Ground state of a quantum graph with two independent loops and ten Dirichlet ends

The wires are AB, AC, BD, CF, DE, DG, EH, FI, GI, HJ, JK, JL, KL, AO, BO, CO, EO, FO, GO, HO, IO, KO, LO of length 1. On each, the Hamiltonian is −d²/dx². At an end marked O, ψ = 0. At the vertices A to L, ψ is continuous and its outgoing slopes add up to zero. Bound the lowest level λ₁.

Bounds are rounded outwards (lower ones down, upper ones up), and the tabulated energies are rounded up. Gaps come from the printed bounds.

The total length is 23, and every point has two routes to O that share no wire, so rearrangement onto an interval gives λ₁ ≥ π²/529 ≥ 0.0186.

The torsion function w solves −w″ = 1. Its vertex values, named after the vertices, obey Σ(own − neighbour's)/ℓ = Σℓ/2, summed over a vertex's wires, of lengths ℓ:

6A − 2B − 2C = 3
−2A + 6B − 2D = 3
−2A + 6C − 2F = 3
−2B + 6D − 2E − 2G = 3
−2D + 6E − 2H = 3
−2C + 6F − 2I = 3
−2D + 6G − 2I = 3
−2E + 6H − 2J = 3
−2F − 2G + 6I = 3
−2H + 6J − 2K − 2L = 3
−2J + 6K − 2L = 3
−2J − 2K + 6L = 3

So (A, B, C, D, E, F, G, H, I, J, K, L) = (340, 382, 326, 494, 406, 326, 382, 412, 340, 518, 415, 415)/208.

wire | ℓ | w, with x from the first end | maximum | ∫w | ∫w²
AB | 1 | 85/52 + 73x/104 − x²/2 | 1.881 at x = 73/104 | 1.8189 | 3.3132
AC | 1 | 85/52 + 45x/104 − x²/2 | 1.728 at x = 45/104 | 1.6843 | 2.8386
BD | 1 | 191/104 + 27x/26 − x²/2 | 19/8 at D | 2.1891 | 4.8177
CF | 1 | 163/104 + x/2 − x²/2 | 22/13 at x = 1/2 | 1.6506 | 2.7260
DE | 1 | 19/8 + x/13 − x²/2 | 2.378 at x = 1/13 | 2.2468 | 5.0644
DG | 1 | 19/8 − x/26 − x²/2 | 19/8 at D | 2.1891 | 4.8177
EH | 1 | 203/104 + 55x/104 − x²/2 | 2.092 at x = 55/104 | 2.0497 | 4.2026
FI | 1 | 163/104 + 59x/104 − x²/2 | 1.728 at x = 59/104 | 1.6843 | 2.8386
GI | 1 | 191/104 + 31x/104 − x²/2 | 1.881 at x = 31/104 | 1.8189 | 3.3132
HJ | 1 | 103/52 + 105x/104 − x²/2 | 2.4904 at J | 2.3189 | 5.4004
JK | 1 | 259/104 + x/208 − x²/2 | 2.4904 at x = 1/208 | 2.3261 | 5.4327
JL | 1 | 259/104 + x/208 − x²/2 | 2.4904 at x = 1/208 | 2.3261 | 5.4327
KL | 1 | 415/208 + x/2 − x²/2 | 2.120 at x = 1/2 | 2.0785 | 4.3217
AO | 1 | 85/52 − 59x/52 − x²/2 | 1.635 at A | 0.9006 | 1.0352
BO | 1 | 191/104 − 139x/104 − x²/2 | 1.837 at B | 1.0016 | 1.2857
CO | 1 | 163/104 − 111x/104 − x²/2 | 1.567 at C | 0.8670 | 0.9578
EO | 1 | 203/104 − 151x/104 − x²/2 | 1.952 at E | 1.0593 | 1.4410
FO | 1 | 163/104 − 111x/104 − x²/2 | 1.567 at F | 0.8670 | 0.9578
GO | 1 | 191/104 − 139x/104 − x²/2 | 1.837 at G | 1.0016 | 1.2857
HO | 1 | 103/52 − 77x/52 − x²/2 | 1.981 at H | 1.0737 | 1.4812
IO | 1 | 85/52 − 59x/52 − x²/2 | 1.635 at I | 0.9006 | 1.0352
KO | 1 | 415/208 − 311x/208 − x²/2 | 1.995 at K | 1.0809 | 1.5015
LO | 1 | 415/208 − 311x/208 − x²/2 | 1.995 at L | 1.0809 | 1.5015

For a positive function, the least value of −w″/w is a lower bound (Barta), so λ₁ ≥ 1/max w ≥ 0.4015. As a trial state, w gives λ₁ ≤ ∫w/∫w² ≈ 36.215/67.002, at most 0.5406.

Grounding one more vertex (ψ = 0 there) gives a lowest level of at most λ₂. The new torsion function peaks at 2.467 for A, 2.427 for B, 2.479 for C, 2.312 for D, 53/25 for E, 2.479 for F, 2.427 for G, 2.042 for H, 2.467 for I, 2.209 for J, 2.297 for K and 2.297 for L. With H grounded it has A = 117/74, B = 63/37, C = 57/37, D = 75/37, E = 87/74, F = 57/37, G = 63/37, I = 117/74, J = 3/2, K = 3/2, L = 3/2 and peaks on BD and on DG, so Barta gives λ₂ ≥ 0.489.

The energy of w is 36.215/67.002 ≈ 0.5405, and its variance is 23/67.002 − 0.5405² ≈ 0.0511. Temple's inequality needs λ₂ above that energy, so 0.489 is of no use with w. Each further step solves −v″ = w and replaces w by v. The table gives its energy and variance, and Temple's bound both with λ₂ ≥ 0.489 and with λ₂ ≥ 0.651, which an exact count of levels proves.

step | upper | variance | lower, with 0.489 | with 0.651 | smaller gap/upper | time so far
1 | 0.5406 | 0.0511 | no bound | 0.0777 | 86% | <1 ms
2 | 0.5261 | 0.00239 | no bound | 0.5069 | 3.6% | 4 ms
3 | 0.5208 | 0.001174 | no bound | 0.5117 | 1.7% | 6 ms
4 | 0.51774 | 0.00069 | no bound | 0.5125 | 1.0% | 9 ms

With the bound on λ₂ at 1.26 times the last energy, this converges slowly. On a wire of length ℓ, a solution of energy k² is fixed by its end values, which allows an exact count. The number of levels below k² is Σ⌊kℓ/π⌋ plus the number of negative Gaussian pivots of the vertex matrix with diagonal Σ cot kℓ and off-diagonals −1/sin kℓ.

Here every kℓ is below π, so only the pivots count.

k | pivots, A to L | count
0.7161 | 3.45, 2.77, 2.61, 2.56, 2.54, 2.53, 2.20, 2.40, 1.24, 2.41, 2.49, 0.00034 | 0
0.7162 | 3.45, 2.77, 2.61, 2.56, 2.54, 2.53, 2.20, 2.39, 1.24, 2.41, 2.48, −0.0014 | 1

The count alone gives 0.51279 ≤ λ₁ ≤ 0.51295.